Magnetization steps of spins 1/2 on a ring of 5 linked tetrahedra

All 20 sites have spin s = 1/2. H = Σ J Sᵢ·Sⱼ over 35 bonds:
J = 1 on the path 1–2–…–20, 1–3, 1–4, 1–20, 2–4, 5–7, 5–8, 6–8, 9–11, 9–12, 10–12, 13–15, 13–16, 14–16, 17–19, 17–20, 18–20
Bound the lowest energy E(S) of each total spin. With M the total Sᶻ, which M are provably the ground state's in H − hM?

Bounds on E(S) are rounded outwards (lower ones down, upper ones up). Gaps, steps and percentages come from the printed numbers.

The polarized state has E(10) = 35×0.25 = 8.75. A magnon Σ uᵢS⁻ᵢ lowers this by ε if εuᵢ = Σⱼ J sⱼ(uᵢ − uⱼ). Here Σⱼ J sⱼ is 2 on {1,4,5,8,9,12,13,16,17,20} and 1.5 on {2,3,6,7,10,11,14,15,18,19}, which leads to ε(ε − 2)¹⁰(ε − 3)(ε⁴ − 6ε³ + (41/4)ε² − (15/4)ε + 5/16)² = 0. The largest ε is 3. Magnons are bosons whose hard cores and SᶻSᶻ repulsion (J > 0) only raise the energy, so E(10 − k) ≥ 8.75 − 3k, and ε is the saturation field. A mode with this ε has u = 1 on {1,5,9,13,17} and −1 on {4,8,12,16,20}, and 0 elsewhere.

For S = 5, split H − M into solvable pieces, whose minima add up to a lower bound. S(A) sums the spins on the sites A, and a ⊗ b → c gives the sizes of two spins and of their sum. M′ is a piece's own M:
  S₁·S₂₀ is least at 1/2 ⊗ 1/2 → 0: −0.75; likewise S₄·S₅, S₈·S₉, S₁₂·S₁₃ and S₁₆·S₁₇
  0.5 S(1,2,3,4)² − M′ is least at spin 0: 0.5×0 − 1×0 = 0; likewise S(5,6,7,8)², S(9,10,11,12)², S(13,14,15,16)² and S(17,18,19,20)²
The pieces' fields total 1 on every site. Subtract the squares' s(s+1) terms, 7.5. The sum is −5×0.75 − 7.5 = −11.25, so at M = S, E(S) ≥ −11.25 + S.

A moment bound minimizes ⟨H⟩ requiring only ⟨O†O⟩ ≥ 0 for spin polynomials O of a given degree (at degree 3, scalars and vectors on connected sites), and that S² acts as S(S+1) in the moments used. From degree 2 it also uses two facts about a sector's lowest state: ⟨[H, Sᵢ·Sⱼ×Sₖ]⟩ = 0, and ⟨[O, [H, O]]⟩ ≥ 0 for O = Σ c Sᵢ·Sⱼ. At S = 5 the sizes are 15 (<0.1 s), 558 (1 s) and 1006 (3 s) moments. Certified bounds on E(S), with the pieces retuned for each S:
S | multiplets | magnons ≥ | pieces ≥ | degree 1 ≥ | degree 2 ≥ | degree 3 ≥ | trial ≤
9 | 19 | 5.750 | 5.750 | −2.182 | 5.711 | 5.749 | 5.750
8 | 170 | 2.750 | 2.750 | −4.051 | 2.703 | 2.822 | 2.840
7 | 950 | −0.250 | −0.250 | −5.651 | −0.091 | 0.106 | 0.150
6 | 3705 | −3.250 | −3.250 | −7.051 | −2.423 | −2.253 | −2.180
5 | 10,659 | −6.250 | −6.250 | −8.251 | −4.305 | −4.181 | −4.129
4 | 23,256 | −9.250 | −7.250 | −9.251 | −5.631 | −5.469 | −5.363
3 | 38,760 | −12.250 | −8.250 | −10.051 | −6.689 | −6.537 | −6.424
2 | 48,450 | −15.250 | −9.250 | −10.651 | −7.499 | −7.378 | −7.271
1 | 41,990 | −18.250 | −10.250 | −11.051 | −8.027 | −7.957 | −7.874
0 | 16,796 | −21.250 | −11.250 | −11.251 | −8.268 | −8.266 | −8.265

Relative to the spectrum's width, about 8.75 + 8.265 = 17.015, the worst gaps to the trial energies are 76% for magnons (at S = 0), 18% for pieces (at S = 0), 47% for degree 1 (at S = 9), 1.6% for degree 2 (at S = 4) and 0.66% for degree 3 (at S = 3).

M = S is lowest wherever its trial energy − hS is below the lower bound − hS′ of every other spin S′. That proves these steps below saturation:
  M = 0 between h = 0 and −7.957 + 8.265 = 0.308
  M = 1 between h = −7.874 + 8.266 = 0.392 and −7.378 + 7.874 = 0.496
  M = 2 between h = −7.271 + 7.957 = 0.686 and −6.537 + 7.271 = 0.734
  M = 3 between h = −6.424 + 7.378 = 0.954 and −5.469 + 6.424 = 0.955
  M = 4 between h = −5.363 + 6.537 = 1.174 and −4.181 + 5.363 = 1.182
  M = 5 between h = −4.129 + 5.469 = 1.34 and −2.253 + 4.129 = 1.876
  M = 6 between h = −2.18 + 4.181 = 2.001 and 0.106 + 2.18 = 2.286
  M = 7 between h = 0.15 + 2.253 = 2.403 and 2.822 − 0.15 = 2.672
  M = 8 between h = 2.84 − 0.106 = 2.734 and 5.75 − 2.84 = 2.91
  M = 9 between h = 5.75 − 2.822 = 2.928 and 8.75 − 5.75 = 3
The widest of these, at 1/2 of the full M, spans 18% of the saturation field.